How densely can bosons fill a Landau level with some angular momenta forbidden?

Two species of bosons, in equal numbers, occupy one Landau level of the infinite plane, with magnetic length 1, and m is a pair's relative angular momentum. We bound the greatest filling ν, in particles per flux quantum, at which (a) no like pair has m = 0, and no unlike pair m = 0, 1, 2 or 3; (b) no like pair has m = 0 or 4, and no unlike pair m = 0 or 1; (c) no like pair has m = 0, 2 or 4, and no unlike pair m = 2 or 3.

Ceilings on ν are rounded up, and ratios come from the printed numbers.

A particle has on average aₘ ≥ 0 partners of relative angular momentum m in its own species, and bₘ ≥ 0 in the other. The guiding centres Rⱼ have three nonnegative structure factors s = ⟨|Σⱼσⱼ exp(ik·Rⱼ)|²⟩/N, averaged over angles. In s₊, σ = 1 and the mean density's peak is removed; in s₋, σ = ±1 by species; and in sₓ, σ flips the species. With [f] = ∫s f exp(−x/2) dx, x = k² and Laguerre's Lₘ(x),

aₘ = ν − 2(−1)ᵐ + ([Lₘ]₊ + [Lₘ]₋)/2, bₘ = ν + ([Lₘ]₊ − [Lₘ]₋)/2, [Lₘ]ₓ = (−1)ᵐ(2 + bₘ).

The last relation holds because swapping a pair's labels is, by the statistics, swapping its positions. Likewise aₘ = 0 for odd m. A nonnegative function has a nonnegative moment, and adding amplitudes until only ν is left caps ν. Interval arithmetic proves each inequality for all x ≥ 0.

(a) a₀ = b₀ = b₁ = b₂ = b₃ = 0. Laughlin's Π(zᵢ − zⱼ)², with the species apart, reaches ν = 1/2.
W₊ = 0.775L₀ + 0.195L₁ + 0.035L₂ = 1.005 − 0.265x + 0.035x²/2 ≥ 0
W₋ = 0.105L₀ − 0.045L₁ − 0.035L₂ − 0.02L₃ = 0.005 + 0.175x − 0.095x²/2 + 0.02x³/6 ≥ 0
Y = 0.01L₀ ≥ 0

x | 0.5 | 1 | 2 | 4 | 7.4 | 10 | 15
W₊ | 0.877 | 0.758 | 0.545 | 0.225 | 0.002 | 0.105 | 0.968
W₋ | 0.081 | 0.136 | 0.192 | 0.158 | 0.050 | 0.338 | 3.193
Y | 0.010 | 0.010 | 0.010 | 0.010 | 0.010 | 0.010 | 0.010

So 0 ≤ [W₊]₊ + [W₋]₋ + [Y]ₓ = 1.52 − 2.01ν, and ν ≤ 0.7563.

(b) a₀ = a₄ = b₀ = b₁ = 0. Halperin's state, with powers 6 (like) and 2 (unlike), reaches ν = 1/4.
W₊ = 0.86L₀ + 0.15L₁ − 0.02L₃ = 0.99 − 0.09x − 0.06x²/2 + 0.02x³/6 ≥ 0

x | 0.5 | 1.2 | 2 | 4 | 6.8 | 7.4 | 10 | 15
W₊ | 0.938 | 0.845 | 0.717 | 0.363 | 0.039 | 0.032 | 0.423 | 4.140

So 0 ≤ [W₊]₊ + 0.02b₃ = 1.46 − 1.98ν, and ν ≤ 0.7374.

(c) a₀ = a₂ = a₄ = b₂ = b₃ = 0. Halperin's state, with powers 6 (like) and 4 (unlike), reaches ν = 1/5.
W₊ = 0.41575L₀ + 0.2371L₁ + 0.17215L₂ + 0.1019L₃ + 0.05775L₄ + 0.018L₅ − 0.00265L₇ = 1 − 1.18955x + 0.9487x²/2 − 0.42015x³/6 + 0.055x⁴/24 + 0.03765x⁵/120 − 0.01855x⁶/720 + 0.00265x⁷/5040 ≥ 0
W₋ = 0.41605L₀ + 0.2425L₁ + 0.16785L₂ + 0.0932L₃ + 0.05785L₄ + 0.019L₅ − 0.00255L₇ = 0.9939 − 1.16635x + 0.931x²/2 − 0.42535x³/6 + 0.0636x⁴/24 + 0.03455x⁵/120 − 0.01785x⁶/720 + 0.00255x⁷/5040 ≥ 0
Y = 0.0003L₀ − 0.0001L₁ + 0.0001L₂ − 0.0001L₃ + 0.0001L₄ − 0.0001L₅ − 0.0001L₇ = 0.0001 + 0.001x − 0.0027x²/2 + 0.0042x³/6 − 0.0039x⁴/24 + 0.0022x⁵/120 − 0.0007x⁶/720 + 0.0001x⁷/5040 ≥ 0

x | 0.5 | 1 | 2 | 2.2 | 4 | 7 | 7.7 | 8.2
W₊ | 0.515 | 0.217 | 0.003 | 0.0003 | 0.161 | 0.075 | 0.018 | 0.003
W₋ | 0.518 | 0.225 | 0.006 | 0.0003 | 0.119 | 0.025 | 0.002 | 0.023
Y | 0.0003 | 0.0003 | 0.0002 | 0.0003 | 0.001 | 0.001 | 0.002 | 0.002

So 0 ≤ [W₊]₊ + [W₋]₋ + [Y]ₓ + 0.0053b₁ + 0.0009b₅ = 1.1636 − 2ν, and ν ≤ 0.5818.

Optimized ceilings on ν follow, first from the pair constraints up to a given m, and last with one group of them left out.

Constraints | (a) | (b) | (c) | Time
m ≤ 3 | 0.7288 | – | – | 0.07 s
m ≤ 4 | – | 0.7288 | 0.6603 | 0.09 s
m ≤ 5 | 0.6961 | 0.6961 | 0.6603 | 0.1 s
m ≤ 7 | 0.6949 | 0.6948 | 0.5794 | 0.2 s
m ≤ 11 | 0.6919 | 0.6935 | 0.5626 | 0.3 s
m ≤ 15 | 0.6895 | 0.6923 | 0.5555 | 0.5 s
m ≤ 19 | 0.6894 | 0.6923 | 0.5550 | 0.7 s
m ≤ 19 without the statistics' zeros | 1.0001 | 1.0001 | 1.3175 | –
m ≤ 19 without aₘ ≥ 0 | 0.7248 | 0.6952 | 0.5758 | –
m ≤ 19 without bₘ ≥ 0 | 0.6917 | 0.7500 | 0.5550 | –
m ≤ 19 without sₓ ≥ 0 | 0.6894 | 0.6923 | 0.5550 | –

So the greatest filling lies (a) between 1/2 and 0.6894, a ratio of 1.38; (b) between 1/4 and 0.6923, a ratio of 2.77; (c) between 1/5 and 0.5550, a ratio of 2.78. With pair constraints alone, the relaxations' optima begin with these uncertified amplitudes, where 0 means under 0.0005:

m | 0 | 1 | 2 | 3 | 4 | 5 | 6 | 7 | 8 | 9
(a) aₘ | 0 | 0 | 5.45 | 0 | 0 | 0 | 2.04 | 0 | 8.05 | 0
(a) bₘ | 0 | 0 | 0 | 0 | 0 | 0 | 0 | 0 | 0 | 0
(b) aₘ | 0 | 0 | 3.76 | 0 | 0 | 0 | 0 | 0 | 3.43 | 0
(b) bₘ | 0 | 0 | 1.75 | 0 | 0 | 0 | 0 | 5.12 | 1.14 | 0
(c) aₘ | 0 | 0 | 0 | 0 | 0 | 0 | 5.94 | 0 | 0 | 0
(c) bₘ | 1.11 | 0 | 0 | 0 | 1.59 | 0.0006 | 2.36 | 0.002 | 0.72 | 0.0006